Freezing one spin at a time: a lower bound for the dianion of s-indacene in the Hubbard model

The neutral parent is C₁₂H₈, with the SMILES C1=CC2=CC3=CC=CC3=CC2=C1. Its 12 carbons, numbered in that order, have one π orbital each, and the 14 bonds are 1–2–…–12, 1–12, 3–11 and 5–9. The Hamiltonian is H = −t Σ hᵢⱼ + U Σ nᵢ↑nᵢ↓, where hᵢⱼ = Σσ (c†ᵢσ cⱼσ + h.c.) hops along a bond. Here t = 1 and U = 4, so energies are in units of t.

We bound E₀, the lowest energy of this finite lattice model with 14 π electrons, from below using only 12×12 matrices.

Bounds are rounded outwards (lower ones down, upper ones up), unless marked “about”. Gaps and percentages come from the printed numbers.

The Hückel levels are −2.438, −2, −1.303, −1.139, −0.618 (twice), 0, 0.820, 1.618 (twice), 1.757 and 2.303, so 14 free electrons close a shell below a gap of 0.820. Minimizing the one-body part and the interaction separately gives about −8.23. From above, the best determinant found, which breaks spin symmetry with |n↑ − n↓| up to 0.75, gives −0.346 and a Lanczos vector of spin 0 over 627,264 determinants gives E₀ ≤ −2.354, a correlation energy of 2.008.

Every multiplet has a state with seven electrons of each spin. Write H = H↑ + H↓, where H↑ has the up spins' one-body terms and half of the interaction. The down electrons don't move in H↑ (a Falicov–Kimball model), so its minimum is found by freezing them on seven atoms, raising those by 2, and filling the lowest seven levels. H↓ has the same minimum. There are 792 patterns, in 208 symmetry classes, and all were bounded in interval arithmetic in 0.02 s. These are the lowest eight and the highest two. A bond is cut if just one of its ends holds a frozen electron.

frozen on | equivalent patterns | bonds cut | moving electrons there | energy ≥
{1, 3, 4, 5, 7, 9, 11} | 2 | 10 | 2.79 | −1.6063
{1, 3, 4, 5, 6, 9, 11} | 4 | 8 | 2.75 | −1.5392
{1, 2, 4, 5, 7, 9, 11} | 4 | 11 | 2.82 | −1.5027
{1, 3, 4, 5, 7, 9, 10} | 4 | 9 | 2.82 | −1.4984
{1, 3, 5, 6, 7, 9, 10} | 4 | 9 | 2.80 | −1.4812
{1, 2, 3, 5, 7, 9, 10} | 4 | 9 | 2.80 | −1.4811
{1, 3, 5, 7, 8, 9, 10} | 4 | 9 | 2.82 | −1.4796
{1, 3, 4, 5, 8, 9, 11} | 4 | 8 | 2.78 | −1.4761
{3, 4, 5, 6, 7, 8, 9} | 4 | 3 | 3.17 | −0.7377
{4, 5, 6, 7, 8, 9, 10} | 2 | 2 | 3.38 | −0.6009

With {1, 3, 4, 5, 7, 9, 11} frozen, the filled levels are −1.374, −1.115, −0.644, −0.303, −0.200, 0.775 and 1.254, and the next is 2.406. Before rounding, the filled levels add up to the table's first energy, so E₀ ≥ 2×(−1.6063) = −3.2126. That closes 85% of the distance from −8.23 to the upper bound and leaves 43% of the correlation energy.

Nothing yet makes the frozen and the moving electrons share one density, as the two spins do at Sᶻ = 0 in any multiplet. Adding Σ wᵢ(nᵢ↑ − nᵢ↓) to H↑ and subtracting it from H↓ leaves H unchanged, and keeps the halves mirror images. A moving electron now pays wᵢ and a frozen one −wᵢ. The table gives mean densities per spin and atom for the pattern above, each rounded on its own, and tuned values of w, with w₁ = 0.

equivalent atoms | frozen | moving | trial state | w
1, 7 | 1 | 0.28 | 0.58 | 0
2, 6, 8, 12 | 0 | 0.84 | 0.60 | 0.05
3, 5, 9, 11 | 1 | 0.45 | 0.58 | −0.04
4, 10 | 1/2 | 0.64 | 0.56 | 0.05

lowest patterns now | bonds cut | filled levels' sum ≥ | Σw over the pattern | energy ≥
{1, 2, 4, 6, 7, 9, 11} | 12 | −1.3011 | 0.07 | −1.3711
{1, 2, 4, 5, 6, 8, 11} | 10 | −1.2448 | 0.12 | −1.3648
{1, 2, 4, 5, 6, 9, 11} | 9 | −1.3334 | 0.03 | −1.3634
{1, 2, 4, 6, 8, 9, 11} | 12 | −1.2420 | 0.12 | −1.3620
{2, 4, 5, 7, 8, 9, 11} | 9 | −1.3310 | 0.03 | −1.3610
{1, 2, 4, 6, 9, 10, 11} | 10 | −1.2404 | 0.12 | −1.3604

So E₀ ≥ 2×(−1.3711) = −2.7422, and the gap shrinks by 55%, to 19% of the correlation energy. For other U and electron numbers N the same steps give:

U | N | a lowest pattern at w = 0 | bonds cut | E₀ ≥ | with tuned w | E₀ ≤ (determinant)
−4 | 14 | {2, 3, 5, 6, 8, 10, 12} | 12 | −36.511 | −36.324 | −33.852
0.5 | 14 | {1, 3, 4, 5, 7, 9, 11} | 10 | −14.343 | −14.238 | −14.180
2 | 14 | {1, 3, 4, 5, 7, 9, 11} | 10 | −9.186 | −8.861 | −8.034
8 | 14 | {2, 3, 4, 5, 6, 9, 11} | 6 | 6.819 | 7.245 | 10.484
16 | 14 | {2, 3, 4, 5, 6, 9, 11} | 6 | 23.945 | 24.450 | 27.487
4 | 12 | {2, 4, 6, 8, 10, 12} | 12 | −8.627 | −8.483 | −5.823
4 | 16 | {1, 2, 3, 5, 7, 8, 9, 11} | 8 | 4.035 | 4.417 | 6.737